Delsarte–Yudin bounds for 115 particles on the sphere S³ with the Coulomb repulsion 1/r

N = 115 classical particles lie on the unit sphere in ℝ⁴, and r is the chord between two. The energy E sums 1/r over all 6555 pairs, and E₀ is its minimum.

Bounds are rounded outwards (lower ones down, upper ones up). Gaps come from the printed bounds, and shares of the gap are rounded so that they add up.

With t = x·y = 1 − r²/2, a pair has f(t) = 1/(2 − 2t)^(1/2). The zonal polynomials of S³ are P₁ = t, P₂ = (4t² − 1)/3, P₃ = 2t³ − t, P₄ = (16t⁴ − 12t² + 1)/5, P₅ = (16t⁵ − 16t³ + 3t)/3, P₆ = (64t⁶ − 80t⁴ + 24t² − 1)/7, … By the addition theorem, each structure factor S_k = 1 + (2/115) Σ_pairs P_k(t) is a sum of squares. For h = Σ c_k P_k,
E = 6612.5 c₀ − 57.5 h(1) + Σ_pairs (f − h) + 57.5 Σ_(k≥1) c_k S_k,
so E₀ ≥ 6612.5 c₀ − 57.5 h(1) if h ≤ f and c₁, c₂, … ≥ 0.

Where should h touch f? The uniform moments are ⟨t^j⟩ = 0, 1/4, 0, 1/8, 0, 5/64, 0, 7/128, 0, … If S₁ to S_m vanished, a particle's 114 partners would have Σ t^j = 115⟨t^j⟩ − 1 = −1, 111/4, −1, 107/8, −1, 511/64, −1, 677/128, −1, … up to j = m. Rule m, the Gauss or Radau quadrature for these sums, puts w partners at each root t of a polynomial. As f's derivatives are nonnegative, its Hermite interpolant there is an h ≤ f. Each has c_k ≥ 0, and proves E₀ ≥ 57.5 Σ w f. The last column is the rule's own 1 + Σ w P_(m+1)(t), which no real configuration can make negative. The table skips some m, and its entries are calculated from the unrounded t and w.
m | polynomial | t (w) | f(t) | lower bound | S_(m+1)
1 | 114t + 1 | −0.009 (114) | 0.7040 | 4614 | −37
2 | (t + 1)(452t − 107) | −1 (22.63), 0.237 (91.37) | 0.5000, 0.8094 | 4902 | −41
3 | 440t² + 12t − 107 | −0.507 (56.44), 0.480 (57.56) | 0.5760, 0.9803 | 5113 | −21
4 | (t + 1)(642t² − 190t − 107) | −1 (8.01), −0.286 (62.98), 0.582 (43.01) | 0.5000, 0.6235, 1.094 | 5193 | −23
5 | 202t³ + 12t² − 97t − 2 | −0.713 (27.91), −0.021 (56.34), 0.674 (29.75) | 0.5402, 0.6999, 1.239 | 5254.3 | −14
7 | 272t⁴ + 32t³ − 192t² − 12t + 15 | −0.815 (15.14), −0.331 (39.97), 0.268 (41.03), 0.761 (17.86) | 0.5248, 0.6128, 0.8266, 1.446 | 5300.6 | −9.0
9 | 320t⁵ + 80t⁴ − 288t³ − 48t² + 48t + 3 | −0.875 (8.69), −0.532 (26.4), −0.060 (36.31), 0.420 (29.54), 0.796 (13.06) | 0.5164, 0.5713, 0.6867, 0.9288, 1.567 | 5313.67 | −4.2
10 | (t + 1)(2880t⁵ − 80t⁴ − 2400t³ + 48t² + 360t − 3) | −1 (1.05), −0.795 (12.85), −0.436 (27.4), 0.008 (33.55), 0.450 (26.8), 0.801 (12.35) | 0.5000, 0.5277, 0.5900, 0.7101, 0.9533, 1.587 | 5314.94 | −0.75
11 | 1536t⁶ + 1344t⁵ − 1360t⁴ − 1120t³ + 240t² + 168t − 3 | −0.962 (2.1), −0.767 (13.2), −0.418 (26.98), 0.017 (32.95), 0.453 (26.48), 0.802 (12.29) | 0.5048, 0.5320, 0.5939, 0.7134, 0.9558, 1.588 | 5315.02 | 9.2
At m = 12, the rule has a root outside (−1, 1). Rule 11 has S₁₃ = 4.2, S₁₄ = −6.4, S₁₅ = 0.54, S₁₆ = 1.0, S₁₇ = 0.74.

For an explicit h of degree 5, round the nodes to −0.7, −0.7, 0, 0, 0.7, 0.7 (doubled where h is tangent). Calculated unrounded and shown to 5 decimals, f's divided differences are
order 0: 0.54233, 0.54233, 0.70711, 0.70711, 1.29099, 1.29099
order 1: 0.15951, 0.2354, 0.35355, 0.83413, 2.15166
order 2: 0.10842, 0.16879, 0.68653, 1.88219
order 3: 0.08624, 0.36982, 1.70808
order 4: 0.20255, 0.9559
order 5: 0.53811
h = 0.54233 + 0.15951(t + 0.7) + 0.10842(t + 0.7)² + 0.08624(t + 0.7)²t + 0.20255(t + 0.7)²t² + 0.53811(t + 0.7)²t²(t − 0.7)
= 0.70711 + 0.35355t + 0.14384t² + 0.10614t³ + 0.57923t⁴ + 0.53811t⁵
= 0.81547 + 0.57478 P₁ + 0.43369 P₂ + 0.32213 P₃ + 0.18101 P₄ + 0.1009 P₅.
Here f − h = (t + 0.7)²t²(t − 0.7)² f⁽⁶⁾(ξ)/720 ≥ 0, h(1) = 2.42798 and E₀ ≥ 5252.

Rule 11 violates S₁₄ ≥ 0. Linear programs go further, with h ≤ f proved in interval arithmetic.
degree | k > 11 held at S_k ≈ 0 | nearest shells t (w) with w ≥ 0.01, uncertified | lower bound | next S_k ≤ −0.002 (k ≤ 32) | seconds
14 | 14 | 0.046 (29.41), 0.458 (25.76), 0.802 (12.2) | 5315.13 | S₁₅ = −3.2 | 0.1
15 | 13, 14, 15 | 0.103 (20.81), 0.464 (24.79), 0.803 (12.12) | 5315.218 | S₁₆ = −3.0 | 0.1
16 | 13, 14, 15, 16 | 0.201 (13.39), 0.476 (22.67), 0.804 (11.98) | 5315.354 | S₁₇ = −2.4 | 0.2
17 | 13, 14, 15, 16, 17 | 0.275 (12.31), 0.489 (20.1), 0.804 (11.88) | 5315.444 | S₁₈ = −1.1 | 0.2
32 | 13, 14, 15, 16, 17, 18, 21, 22, 25, 26, 27, 28 | 0.303 (12.45), 0.495 (18.76), 0.804 (11.84) | 5315.471 | – | 0.3

The best of 1000 numerical descents has, numerically, 71 kinds of site, with t from −1 to 0.850. Its verified energy gives 5315.471 ≤ E₀ ≤ 5316.188. Random positions average 5564.1, so the correlation energy (the amount that the upper bound saves) is 247.9. Relative to the correlation energy, the gap is 283% at degree 1, 167% at 2, 82% at 3, 50% at 4, 25% at 5, 6.3% at 7, 1.0% at 9, 0.50% at 10, 0.47% at 11, 0.43% at 14, 0.39% at 15, 0.34% at 16, 0.30% at 17 and 0.29% at 32.

Of the remaining gap of 0.717, Σ (f − h) supplies 37.2% (all shares are uncertified, and from unrounded values). Here the trial's pairs are assigned to the relaxed optimum's nearest shell in t, for the first 7 of 12:
r | partners, relaxed | partners, trial | share of gap
0.625 | 11.8 | 11.81 | 31.3%
1.005 | 18.8 | 19.04 | 5.5%
1.181 | 12.4 | 12.24 | 0.3%
1.418 | 26.4 | 26.09 | 0.1%
1.502 | 2.36 | 2.68 | under 0.1%
1.621 | 11.3 | 12.1 | under 0.1%
1.735 | 17.4 | 16.66 | under 0.1%
The S_k supply 62.8%, with 20.4% from those that the next table leaves out. Forbidding P_k at degree 32 adds the last column to the relative gap. A 0 means zero within the solvers' tolerance.
k | c_k | relaxed S_k | trial S_k | share of gap | loss
1 | 0.619 | 0 | 9.8×10⁻⁷ | under 0.1% | 641%
2 | 0.526 | 0 | 0.00015 | 0.6% | 243%
8 | 0.0553 | 0 | 0.013 | 5.6% | 5.5%
9 | 0.0233 | 0 | 0.067 | 12.6% | 2.1%
10 | 0.00622 | 0 | 0.34 | 17.1% | 0.26%
11 | 0 | 1.5 | 1.1 | 0% | 0
12 | 0 | 7.7 | 7.2 | 0% | 0
13 | 0.00211 | 0 | 0.19 | 3.3% | 0.030%
14 | 0.00368 | 0 | 0.11 | 3.2% | 0.13%

No slack term can exceed the gap, so a ground state has every r ≥ 0.28 (by interval bounds on the last f − h; the trial's least is 0.548) and S₁ ≤ 0.717/(57.5c₁) ≤ 0.021, or |Σx| ≤ 1.6.